Beyond T2 with three-electron density matrices: SiS₂ with Si–S at 2.3 Å, (8e, 8o)

The model geometry is linear, with these bond lengths in Å: each Si–S 1.93. From there Si–S1 and Si–S2 are set to 2.3 Å, the pieces moving rigidly. H is the Coulomb Hamiltonian of 8 electrons in the 8 natural orbitals of a ¹Ag CASSCF/cc-pVDZ solution, with 19 inner orbitals (6 ag, 2 b₂g, 2 b₃g, 5 b₁u, 2 b₂u, 2 b₃u) kept full. This finite model is defined by its integrals in double precision, and its lower bounds say nothing about the continuum.

Orbitals (D2h labels; main atomic weights):
1 (b₂u), 2 (b₃u): π(Si–S); S 3p 75%, Si 3p 25%
3 (ag): σ(Si–S); Si 3s 61%, S 3p 31%
4 (b₁u): σ(Si–S); S 3p 64%, Si 3p 32%
5 (ag): σ*(Si–S); S 3p 67%, Si 3s 30%
6 (b₂u), 7 (b₃u): π*(Si–S); Si 3p 73%, S 3p 25%
8 (b₁u): σ*(Si–S); Si 3p 48%, S 3p 35%, non-valence 10%

The determinant Φ with occupations |22220000⟩ lies at −1083.9336 hartree. E is H's lowest singlet eigenvalue, in millihartree (mEh) from there, and −E will be called the correlation energy. How much of the gap that the two-electron conditions leave do the four three-electron conditions close, and which of them matter?

Energy bounds are rounded outwards (lower ones down, upper ones up). The gaps and percentages that follow come from the printed numbers, except the last sentence's shares, which are rounded to add up to 100%.

⟨H⟩ is linear in the one- and two-electron density matrices (the moments), so its minimum under conditions that every state obeys is a lower bound, here certified in interval arithmetic. The minimizing moments are called the optimum. With annihilators a, occupations n = a†a and their total N, ⟨B†B⟩ ≥ 0 for any linear combination B of monomials aa (D), a†a† (Q) or a†a (G). For aaa (T1) or a†aa (T2), the three-electron terms cancel in ⟨B†B + BB†⟩ ≥ 0. The moments are spin-invariant, and obey the sum rules ⟨X(N − 8)⟩ = ⟨XS_z⟩ = 0 for X = 1 or a†a.

Full CI (276 ¹Ag functions) gives a state Ψ with the leading weights |22220000⟩ 0.898, |22202000⟩ 0.026, |22111001⟩ 0.0094, |12121100⟩ 0.0094, |21121010⟩ 0.0094, |11220110⟩ 0.0078. Ψ proves E ≤ −82.8682 and is numerically exact, so a lower bound's gap to that is its own slack. With two-electron moments alone:
conditions | E ≥ | gap | gap over −E | seconds
DQG | −99.27 | 16.4018 | 20% | 0.1
DQG+T1 | −90.29 | 7.4218 | 9.0% | 0.2
DQG+T1+T2 | −83.741 | 0.8728 | 1.1% | 1.0

T1 and T2 each ask only that a sum of two squares be positive. With three-electron moments as further unknowns, each square can be held positive alone: ⟨B†B⟩ ≥ 0 for B of type aaa (D3) and a†a†a† (Q3), which add up to T1, and a†aa (E3) and a†a†a (F3), which add up to T2. The sum rules, now also with X = a†a†aa, tie the 56 electron triples to the 28 pairs. The unknowns grow from 220 to 2,396, and the new conditions are matrices of these sizes, by spatial symmetry.
operators | ag | b₁g | b₂g | b₃g | au | b₁u | b₂u | b₃u
D3, Q3, spin 1/2 | 26 | 16 | 16 | 16 | 16 | 26 | 26 | 26
D3, Q3, spin 3/2 | 6 | 8 | 8 | 8 | 8 | 6 | 6 | 6
E3, F3, spin 1/2 | 80 | 48 | 48 | 48 | 48 | 80 | 80 | 80
E3, F3, spin 3/2 | 32 | 24 | 24 | 24 | 24 | 32 | 32 | 32

Each line below adds some of them to DQG+T1+T2. An eigenvalue is the least value of a condition's mean square over B with coefficients of norm 1, and the last column has those below −10⁻⁵ of the conditions left out, at the optimum found. That optimum is uncertified. Its three-electron moments do not enter ⟨H⟩ and need not be unique, so one violated inequality can sometimes be mended at no cost, even where the whole condition cannot.
added | E ≥ | gap over −E | share of the DQG+T1+T2 gap closed | seconds | eigenvalues
D3 and Q3 | −83.740 | 1.1% | 0.1% | 15 | E3 −0.0086, F3 −0.0086
E3 | −83.185 | 0.38% | 64% | 15 | D3 −0.00004, Q3 −0.00083, F3 −0.0016
F3 | −83.192 | 0.39% | 63% | 15 | D3 −0.00074, Q3 −0.00004, E3 −0.0012
E3 and F3 | −82.9892 | 0.15% | 86% | 18 | D3 −0.00002, Q3 −0.00002
all four | −82.9879 | 0.14% | 86% | 19 | –

With D3 and Q3, the optimum violates E3, for example on orbitals 3, 4 [σ(Si–S)] and 5, 8 [σ*(Si–S)]. Take B₁ = a†₄↓a₅↑a₃↑ and B₂ = a†₃↓a₈↑a₃↑.
rounded mean of | Ψ | optimum
B₁†B₁ = n₃↑(1−n₄↓)n₅↑ = n₃↑n₅↑ − n₃↑n₄↓n₅↑ | 0.02722 | 0.02761
B₂†B₂ = n₃↑(1−n₃↓)n₈↑ | 0.00357 | 0.00344
B₁†B₂ = −n₃↑a†₃↓a†₅↑a₈↑a₄↓ | 0.00955 | 0.01006
In the last column the cross term's size exceeds the Cauchy–Schwarz limit √(0.02761×0.00344) = 0.00975. For B = B₁ − 3B₂, ⟨B†B⟩ = 0.02761 + 9×0.00344 − 6×0.01006 = −0.00179, against 0.00205 in Ψ. T2 lets this pass, because the optimum's ⟨BB†⟩ is about 0.13, which makes up for it. Imposing this 2×2 block alone gains next to nothing.

With E3, the optimum violates F3, for example on orbitals 1, 2 [π(Si–S)], 3 [σ(Si–S)] and 6, 7 [π*(Si–S)]. Take B₁ = a†₃↑a†₇↑a₆↓, B₂ = a†₁↑a†₂↑a₃↓ and B₃ = a†₂↑a†₃↑a₁↓.
rounded mean of | Ψ | optimum
B₁†B₁ = (1−n₃↑)n₆↓(1−n₇↑) = n₆↓ − n₃↑n₆↓ − n₆↓n₇↑ + n₃↑n₆↓n₇↑ | 0.00768 | 0.00783
B₂†B₂ = (1−n₁↑)(1−n₂↑)n₃↓ | 0.00167 | 0.00149
B₃†B₃ = n₁↓(1−n₂↑)(1−n₃↑) | 0.00113 | 0.00107
B₁†B₂ = a†₆↓a₇↑a₃↑a†₁↑a†₂↑a₃↓ = −a†₁↑a†₂↑a†₆↓a₇↑a₃↓a₃↑ | 0.00211 | 0.00206
B₁†B₃ = −(1−n₃↑)a†₂↑a†₆↓a₇↑a₁↓ | −0.00179 | −0.00181
B₂†B₃ = (1−n₂↑)a†₃↑a†₃↓a₁↓a₁↑ | 0.00010 | 0.00053
For B = B₁ − 2B₂ + 2B₃, the last column gives ⟨B†B⟩ = 0.00783 + 4×0.00149 + 4×0.00107 − 4×0.00206 − 4×0.00181 − 8×0.00053 = −0.00165, against 0.00248 in Ψ. T2 lets this pass, because the optimum's ⟨BB†⟩ is about 0.051, which makes up for it. Imposing this 3×3 block alone gains next to nothing.

With F3, the optimum violates E3, for example on orbitals 3 [σ(Si–S)] and 5, 8 [σ*(Si–S)]. Take B₁ = a†₃↓a₈↑a₃↑ and B₂ = a†₅↓a₈↑a₅↑.
rounded mean of | Ψ | optimum
B₁†B₁ = n₃↑(1−n₃↓)n₈↑ = n₃↑n₈↑ − n₃↑n₃↓n₈↑ | 0.00357 | 0.00360
B₂†B₂ = n₅↑(1−n₅↓)n₈↑ | 0.00084 | 0.00067
B₁†B₂ = n₈↑a†₃↑a†₅↓a₅↑a₃↓ | −0.00162 | −0.00163
In the last column the cross term's size exceeds the Cauchy–Schwarz limit √(0.00360×0.00067) = 0.00155. For B = B₁ + 2B₂, ⟨B†B⟩ = 0.00360 + 4×0.00067 − 4×0.00163 = −0.00024, against 0.00045 in Ψ. T2 lets this pass, because the optimum's ⟨BB†⟩ is about 0.027, which makes up for it. Imposing this 2×2 block alone gains next to nothing.

The optima can be compared with Ψ. In this selection, n with no arrow counts both spins, and S is an orbital's spin.
rounded mean of | Ψ | all four | DQG+T1+T2 | DQG
n₁, n₂ | 1.960 | 1.960 | 1.958 | 1.945
n₃ | 1.946 | 1.946 | 1.944 | 1.930
n₄ | 1.919 | 1.919 | 1.918 | 1.907
n₅ | 0.093 | 0.093 | 0.095 | 0.115
n₆, n₇ | 0.047 | 0.047 | 0.049 | 0.061
n₈ | 0.028 | 0.028 | 0.029 | 0.037
a†₅↑a†₅↓a₄↓a₄↑ | −0.160 | −0.160 | −0.160 | −0.185
a†₆↑a†₆↓a₁↓a₁↑ | −0.078 | −0.078 | −0.079 | −0.086
a†₆↑a†₆↓a₃↓a₃↑ | −0.061 | −0.061 | −0.062 | −0.109
S₃·S₅ | −0.014 | −0.014 | −0.014 | −0.011
S₁·S₆ | −0.014 | −0.014 | −0.014 | −0.013

So −82.9879 ≤ E ≤ −82.8682. The three-electron conditions divide the gap by about 0.8728/0.1197 = 7.3, for 19 times the run time. What is left is the sum of the certificate's squares in Ψ. In the one found, before rounding, F3 holds 53%, E3 holds 45% and the others 2%.